The best order of 8 unequal line charges on a ring

8 classical particles move on a circle of radius 1: 2 of kind A (charge q = 2), 3 of kind B (charge q = 4) and 3 of kind C (charge q = 9). A pair at chord distance r adds −qq′ ln r. Find the order in the ground state, and enclose its energy E₀.

Bounds, including the cost of other orders, are rounded outwards (lower ones down, upper ones up), and the closest rival's energy down and its slack up. Percentages come from the printed bounds.

Clusters first. Each pair is best off diametrically opposite, which gives AA 1 × (−2.7726), AB 6 × (−5.5452), AC 6 × (−12.4766), BB 3 × (−11.0904), BC 9 × (−24.9533), CC 3 × (−56.1449). So E₀ ≥ −537.19. The sum of a triple's three such pair energies has the minimum (certified as below) AAB −11.229 (×3), AAC −23.796 (×3), ABB −17.995 (×6), ABC −36.441 (×18), ACC −70.267 (×6), BBB −26.367 (×1), BBC −49.763 (×9), BCC −86.728 (×9), CCC −133.481 (×1). Each pair lies in 6 triples, and dividing the total by 6 gives E₀ ≥ −446.48. The 70 clusters of 4, divided by 15, give −386.88. The 56 clusters of 5, divided by 20, give −343.43.

In a fixed cyclic order a pair's angle θ stays between 0 and 2π, and with r = 2 sin(θ/2) its energy has a second derivative of at least (1/4)qq′. Under shifts δ with Σqδ = 0, the pairs' Taylor terms ½ × (1/4)qq′(δ − δ′)² add up to (43/8)Σqδ², as Σq = 43. So trial angles with net torques G (per radian) bound their whole order by E ≥ E_trial − Σ (2/43)G²/q. Take ABCBBCAC at 0, 28.8, 81.9, 135, 171.6, 224.8, 270.3, 315.8 degrees. For each later particle, a row gives the distance, the pair energy and the torque on that particle, each calculated from the angles.
A₁ | 0.497, 5.587211, 15.579 | 1.311, −4.871482, 10.372 | 1.848, −4.911789, 1.657 | 1.995, −5.523664, 0.294 | 1.849, −11.064505, −3.71 | 1.411, −1.375795, −2.01 | 0.752, 5.119608, −22.164
B₂ | 0.894, 4.035504, 36.024 | 1.599, −7.51375, 6.007 | 1.896, −10.232033, 2.692 | 1.981, −24.601233, −2.53 | 1.719, −4.333071, −2.38 | 1.19, −6.251595, −24.326
C₃ | 0.894, 4.035504, 36.024 | 1.411, −12.382154, 18.094 | 1.896, −51.823423, 13.59 | 1.995, −12.428245, −0.661 | 1.783, −46.833213, −20.591
B₄ | 0.628, 7.443826, 24.19 | 1.412, −12.413708, 18.063 | 1.85, −4.920432, 1.645 | 2, −24.952421, −0.126
B₅ | 0.896, 3.972699, 35.945 | 1.517, −3.33602, 3.434 | 1.903, −23.167109, 5.814
C₆ | 0.773, 4.62475, 21.463 | 1.427, −28.773186, 39.799
A₇ | 0.773, 4.62475, 21.463
particle | G | slack
A₁ | −0.018 | 7.5×10⁻⁶
B₂ | 0.092 | 9.8×10⁻⁵
C₃ | −0.06 | 1.9×10⁻⁵
B₄ | −0.084 | 8.2×10⁻⁵
B₅ | 0.077 | 6.9×10⁻⁵
C₆ | 0.096 | 4.8×10⁻⁵
A₇ | 0.028 | 1.8×10⁻⁵
C₈ | −0.131 | 8.9×10⁻⁵
The rows' pair energies sum to −17.040416 − 48.896178 − 119.431531 − 34.842735 − 22.53043 − 24.148436 + 4.62475. The minimum for ABCBBCAC is therefore in [−262.26541, −262.26497].

trial for ABCBBCAC | lower | upper | gap/(Σ_pairs qq′)
equal spacing | −273 | −256 | 2.2%
equilibrium rounded to 5° | −262.74 | −262.06 | 0.088%
equilibrium rounded to 1° | −262.280 | −262.260 | 0.0026%
equilibrium rounded to 0.1° | −262.26541 | −262.26497 | 5.7×10⁻⁵%
Here Σ_pairs qq′ = 775. Measured from the final upper bound, the cluster bounds leave 35%, 24%, 16% and 10%.

The closest rival, ABCACBBC, taken at 0, 28.8, 82, 127.5, 173, 226.2, 262.9, 315.9, has the torques −0.01, 0.065, −0.045, 0.007, 0.059, 0.05, −0.07, −0.055, so it can't go below its energy less its slack, −262.26283 − 0.00019 = −262.26302. Certifying all 38 orders (up to rotation and reflection) at their equilibria, in interval arithmetic, took 0.08 s. The table has the lowest 14 and the highest two.
rank | order | spacings, each to the nearest degree | E, at least
1 | ABCBBCAC | 29, 53, 53, 37, 53, 45, 45, 44 | −262.265126
2 | ABCACBBC | 29, 53, 46, 46, 53, 37, 53, 44 | −262.26289
3 | ABCBACBC | 29, 53, 53, 29, 44, 54, 54, 44 | −262.2396
4 | ABCABCBC | 29, 53, 44, 29, 53, 54, 54, 44 | −262.2379
5 | ABCBCBAC | 29, 53, 54, 54, 53, 29, 44, 44 | −262.2352
6 | AACBBCBC | 21, 44, 53, 37, 53, 54, 54, 44 | −262.2126
7 | ACACBBBC | 46, 46, 46, 53, 36, 36, 53, 46 | −262.2070
8 | ABBCBCAC | 28, 36, 53, 54, 54, 46, 45, 44 | −262.1878
9 | ABBCACBC | 28, 36, 53, 46, 46, 54, 54, 44 | −262.1873
10 | ABACBCBC | 28, 28, 44, 54, 54, 54, 54, 44 | −262.1655
11 | ABCACBCB | 28, 53, 45, 46, 54, 54, 53, 28 | −262.093
12 | AABCBCBC | 20, 28, 53, 54, 54, 54, 54, 43 | −262.044
13 | ABBCBACC | 28, 36, 53, 53, 29, 44, 72, 44 | −261.897
14 | ABACBBCC | 28, 28, 44, 53, 37, 54, 72, 44 | −261.893
37 | ABABCCCB | 27, 27, 27, 53, 73, 73, 53, 27 | −261.11
38 | AABBCCCB | 19, 27, 35, 53, 73, 73, 53, 27 | −261.05
The first equilibrium's energy is at most −262.265125. So −262.265126 ≤ E₀ ≤ −262.265125, and the ground state is ABCBBCAC. Any inequivalent order costs at least 0.0022 more, about 0.00028% of Σ_pairs qq′.